Local energies of the O'Brien–Fendley chain

Each site n ∈ ℤ has a spin ½, with Pauli matrices Xₙ, Yₙ, Zₙ, and

H = Σₙ [−ZₙZₙ₊₁ − Xₙ − XₙZₙ₊₁Zₙ₊₂ − ZₙZₙ₊₁Xₙ₊₂].

Bound the ground-state energy per site, e, by Barta's inequality with Jastrow functions.

Bounds are rounded outwards (lower ones down, upper ones up), but a fraction's decimal after ≈ is rounded to the nearest. Gaps come from the printed bounds.

No pattern of turns by π about z, repeating every one or two sites, makes all off-diagonal elements negative. So replace each by minus its size, which gives an energy e′ ≤ e. The gaps below include e − e′. The ground state is then nonnegative, so for any ψ > 0, e′ is an average of the local energy Hψ/ψ per site over configurations, and at least its minimum.

For ψ = 1 the local energy is −4 on the repeated pattern ↑, 0 on ↑↓, −4/3 on ↑↑↓ and −1.5 on ↑↑↑↓, and a search of all patterns finds nothing lower than −4.

For ψ = Πₙ u^((1/2) ZₙZₙ₊₁), lowering Zₙ multiplies ψ by u^(−Zₙ₋₁ − Zₙ₊₁) (with the values before the move).

pattern | local energy | at u = 3/2
↑ | −1 − 3u⁻² | −2.3333
↑↓ | 1 − u² | −1.2500
↑↑↓ | −1/3 − u² | −2.5833
↑↑↑↓ | −0.5 − 0.25u⁻² − 0.75u² | −2.2986
↑↑↑↓↓↓ | −7/3 − (1/3)u⁻² | −2.4815

Each piece of the local energy depends on at most five consecutive spins, so a configuration is a path through overlapping words, and the lowest is a cycle. The table shows a few, including the lowest from a search of them all, the pattern ↑↑↓, so e ≥ −31/12 ≈ −2.5833.

For ψ = Πₙ u^((1/2) ZₙZₙ₊₁) v^((1/2) ZₙZₙ₊₂), lowering Zₙ multiplies ψ by u^(−Zₙ₋₁ − Zₙ₊₁) v^(−Zₙ₋₂ − Zₙ₊₂).

pattern | local energy | at u = 13/8, v = 8/9
↑ | −1 − 3u⁻²v⁻² | −2.4379
↑↓ | 1 − u²v⁻² | −2.3420
↑↑↓ | −1/3 − u²v² | −2.4198
↑↑↑↓ | −0.25u⁻²v² − 0.5v⁻² − 0.75u²v² | −2.2724
↑↑↑↓↓↓ | −7/3 − (1/3)u⁻²v² | −2.4331

With words of five spins, the search finds no cycle below the pattern ↑, so e ≥ −412/169 ≈ −2.4379.

A matrix-product state of bond dimension 32 gives e ≤ −2.090. Each row below optimizes one factor for every product of z components of its type and of even degree. The factors printed above were simplified, so a row of the same type can do better. A gap is the distance to −2.090 as a fraction of |e| ≈ 2.090.

products | factors | e ≥ | gap | some lowest patterns | time
pairs, distance ≤ 1 | 1 | −2.489 | 19% | ↑↑↓, ↑↓↓, ↑↑↑↓↓↓ | 0.01 s
pairs, distance ≤ 2 | 2 | −2.431 | 16% | ↑, ↑↓, ↑↑↓ | 0.01 s
pairs, distance ≤ 3 | 3 | −2.431 | 16% | ↑, ↑↓, ↑↑↓ | 0.01 s
pairs, distance ≤ 4 | 4 | −2.431 | 16% | ↑, ↑↓, ↑↑↓ | 0.01 s
pairs, distance ≤ 5 | 5 | −2.431 | 16% | ↑, ↑↓, ↑↑↓ | 0.03 s
pairs, distance ≤ 6 | 6 | −2.360 | 13% | ↑, ↑↓, ↑↑↑↑↓↑↑↓ | 0.08 s
degree ≤ 4, distance ≤ 5 | 15 | −2.153 | 3.0% | ↑, ↑↑↓, ↑↑↓↓ | 0.2 s
degree ≤ 4, distance ≤ 6 | 26 | −2.146 | 2.7% | ↑, ↑↑↑↓, ↑↑↓↓ | 0.6 s

So local energies and that state give −2.146 ≤ e ≤ −2.090. The lower bound comes from the optimized factors of the row “degree ≤ 4, distance ≤ 6”, by a separate certificate that is not printed. For comparison, locally translation-invariant density matrices on six spins give e ≥ −2.102 (0.1 s), a gap of 0.012, which is 4.7 times narrower than the 0.056 of local energies. Altogether, with those density matrices, −2.102 ≤ e ≤ −2.090.